Sharing out the kinetic energy in H₈⁷⁺ as a piece of the honeycomb lattice

Nuclei 1–8, each of charge 1, are fixed in the xy plane at (0,0), (0,2), (0,4), (2,0), (2,2), (2,4), (3,1) and (3,3), with x in units of 0.3 and y in units of 0.3√3. An electron in ℝ³, at distances r₁, …, r₈ from them, has H = −½Δ − 1/r₁ − … − 1/r₈ in atomic units. How well do fragments of fewer than 8 nuclei bound its ground energy E from below?

Bounds are rounded outwards (lower ones down, upper ones up). Gaps, and the percentages of them closed, come from the printed bounds.

The point group C₂v makes the sites within {1,3}, {4,6} and {7,8} equivalent. The distances are
site | to 1 | to 2 | to 3 | to 4 | to 5 | to 6 | to 7 | to 8
1 | 0 | 1.04 | 2.08 | 0.6 | 1.2 | 2.16 | 1.04 | 1.8
2 | 1.04 | 0 | 1.04 | 1.2 | 0.6 | 1.2 | 1.04 | 1.04
4 | 0.6 | 1.2 | 2.16 | 0 | 1.04 | 2.08 | 0.6 | 1.59
5 | 1.2 | 0.6 | 1.2 | 1.04 | 0 | 1.04 | 0.6 | 0.6
7 | 1.04 | 1.04 | 1.8 | 0.6 | 0.6 | 1.59 | 0 | 1.04

If H is an average of Hamiltonians with charges on fewer sites, E is at least the average of their ground energies, since H's ground state is a trial state for each of these fragments. If each fragment's weight is shared among its images under C₂v, it's enough to match the total charges 2 on {1,3}, 1 on {2}, 2 on {4,6}, 1 on {5} and 2 on {7,8}. Single atoms do best with charge 8 each and the weights 1/4, 1/8, 1/4, 1/8 and 1/4, which gives E ≥ −32. For more sites, a search with linear programs picks weights, and charges in steps of 0.5. Beyond pairs it skips some sets of sites, favouring the most spread out. Pairs are certified in spheroidal coordinates, larger fragments by Birman–Schwinger.

With nearest-neighbour pairs:
−½Δ − 5/r₁ − 3/r₄ (sites 0.6 apart) ≥ −17.81, weight 2/5
−½Δ − 5/r₂ − 3/r₅ (sites 0.6 apart) ≥ −17.81, weight 1/5
−½Δ − 3/r₄ − 5/r₇ (sites 0.6 apart) ≥ −17.81, weight 4/15
−½Δ − 3/r₅ − 5/r₇ (sites 0.6 apart) ≥ −17.81, weight 2/15
The charges add up: (2/5)(5) = 2 on {1,3}; (1/5)(5) = 1 on {2}; (2/5)(3) + (4/15)(3) = 2 on {4,6}; (1/5)(3) + (2/15)(3) = 1 on {5}; (4/15)(5) + (2/15)(5) = 2 on {7,8}. So E ≥ −(2/5)(17.81) − (1/5)(17.81) − (4/15)(17.81) − (2/15)(17.81) ≥ −17.81.

With all pairs:
−½Δ − 4/r₁ − 4/r₅ (sites 1.2 apart) ≥ −11.79, weight 1/4
−½Δ − 4/r₁ − 4/r₈ (sites 1.8 apart) ≥ −10.30, weight 1/4
−½Δ − 4/r₂ − 4/r₄ (sites 1.2 apart) ≥ −11.79, weight 1/4
−½Δ − 4/r₄ − 4/r₈ (sites 1.59 apart) ≥ −10.67, weight 1/4
The charges add up: (1/4)(4) + (1/4)(4) = 2 on {1,3}; (1/4)(4) = 1 on {2}; (1/4)(4) + (1/4)(4) = 2 on {4,6}; (1/4)(4) = 1 on {5}; (1/4)(4) + (1/4)(4) = 2 on {7,8}. So E ≥ −(1/4)(11.79) − (1/4)(10.30) − (1/4)(11.79) − (1/4)(10.67) ≥ −11.14.

With triples:
−½Δ − 2.5/r₁ − 2.5/r₃ − 2.5/r₅ (sites 2.08, 1.2, 1.2 apart) ≥ −7.60, weight 61/310
−½Δ − 3/r₁ − 2.5/r₅ − 3/r₆ (sites 1.2, 2.16, 1.04 apart) ≥ −9.07, weight 11/62
−½Δ − 2.5/r₁ − 3/r₆ − 2.5/r₇ (sites 2.16, 1.04, 1.59 apart) ≥ −7.88, weight 11/310
−½Δ − 2.5/r₁ − 2/r₇ − 2.5/r₈ (sites 1.04, 1.8, 1.04 apart) ≥ −7.32, weight 49/310
−½Δ − 2.5/r₂ − 3/r₄ − 3/r₈ (sites 1.2, 1.04, 1.59 apart) ≥ −9.55, weight 2/5
−½Δ − 2.5/r₄ − 2/r₅ − 2.5/r₆ (sites 1.04, 2.08, 1.04 apart) ≥ −7.13, weight 1/31
The charges add up: (61/310)(5) + (11/62)(3) + (11/310)(2.5) + (49/310)(2.5) = 2 on {1,3}; (2/5)(2.5) = 1 on {2}; (11/62)(3) + (11/310)(3) + (2/5)(3) + (1/31)(5) = 2 on {4,6}; (61/310)(2.5) + (11/62)(2.5) + (1/31)(2) = 1 on {5}; (11/310)(2.5) + (49/310)(4.5) + (2/5)(3) = 2 on {7,8}. So E ≥ −(61/310)(7.60) − (11/62)(9.07) − (11/310)(7.88) − (49/310)(7.32) − (2/5)(9.55) − (1/31)(7.13) ≥ −8.60.

With quadruples:
−½Δ − 1.5/r₁ − 2/r₂ − 2.5/r₆ − 2/r₇ (sites 1.04, 2.16, 1.04, 1.2, 1.04, 1.59 apart) ≥ −7.93, weight 6/41
−½Δ − 2/r₁ − 2/r₂ − 2/r₇ − 2.5/r₈ (sites 1.04, 1.04, 1.8, 1.04, 1.04, 1.04 apart) ≥ −9.27, weight 29/82
−½Δ − 2/r₁ − 2.5/r₃ − 2/r₅ − 1/r₇ (sites 2.08, 1.2, 1.04, 1.2, 1.8, 0.6 apart) ≥ −7.40, weight 7/164
−½Δ − 2.5/r₁ − 3/r₃ − 2/r₅ − 1.5/r₇ ≥ −9.17, weight 2/41
−½Δ − 1.5/r₁ − 1.5/r₄ − 2/r₅ − 2.5/r₆ (sites 0.6, 1.2, 2.16, 1.04, 2.08, 1.04 apart) ≥ −7.38, weight 67/164
The charges add up: (6/41)(1.5) + (29/82)(2) + (7/164)(4.5) + (2/41)(5.5) + (67/164)(1.5) = 2 on {1,3}; (6/41)(2) + (29/82)(2) = 1 on {2}; (6/41)(2.5) + (67/164)(4) = 2 on {4,6}; (7/164)(2) + (2/41)(2) + (67/164)(2) = 1 on {5}; (6/41)(2) + (29/82)(4.5) + (7/164)(1) + (2/41)(1.5) = 2 on {7,8}. So E ≥ −(6/41)(7.93) − (29/82)(9.27) − (7/164)(7.40) − (2/41)(9.17) − (67/164)(7.38) ≥ −8.22.

All 8 nuclei together, with 11 Sturmian shells each, give −7.8688 ≤ E ≤ −7.8629 in 1.8 s. Gaps are measured from −7.8629.
fragments | site sets tried | lower | gap/(−E) | previous gap closed | added time
atoms | 5 | −32 | 307% | – | –
nearest-neighbour pairs | 4 | −17.81 | 127% | 59% | 0.3 s
all pairs | 16 | −11.14 | 42% | 67% | 0.5 s
triples | 13 | −8.60 | 9.4% | 78% | 28 s
quadruples | 11 | −8.22 | 4.5% | 52% | 33 s

By weight, the chosen pairs are 1.45 apart, against 1.20 over all 28 pairs. Searching again without one pair and its equivalents takes −11.14 to −11.23 for {1,5}, −11.22 for {1,8}, −11.15 for {2,4} and −11.15 for {4,8}. The pair bound lets each fragment choose its own state, with these uncertified moments:
state | ⟨−½Δ⟩ | ⟨1/r⟩ at 1,3 | ⟨1/r⟩ at 2 | ⟨1/r⟩ at 4,6 | ⟨1/r⟩ at 5 | ⟨1/r⟩ at 7,8
{1,5}, charges 4, 4 | 7.03 | 2.35 | – | – | 2.35 | –
{1,8}, charges 4, 4 | 7.65 | 2.24 | – | – | – | 2.24
{2,4}, charges 4, 4 | 7.03 | – | 2.35 | 2.35 | – | –
{4,8}, charges 4, 4 | 7.44 | – | – | 2.26 | – | 2.26
all 8 | 2.2 | 0.903 | 1.47 | 1.03 | 1.90 | 1.41
On average they pay 7.29 of kinetic energy for 18.4 of attraction, where the real state pays 2.2 for 10.1.

The nuclei repel by at least 27.91, so the −17.81 from nearest-neighbour pairs, unlike the atoms' bound, puts this geometry above −0.5, the energy of hydrogen and 7 distant bare nuclei.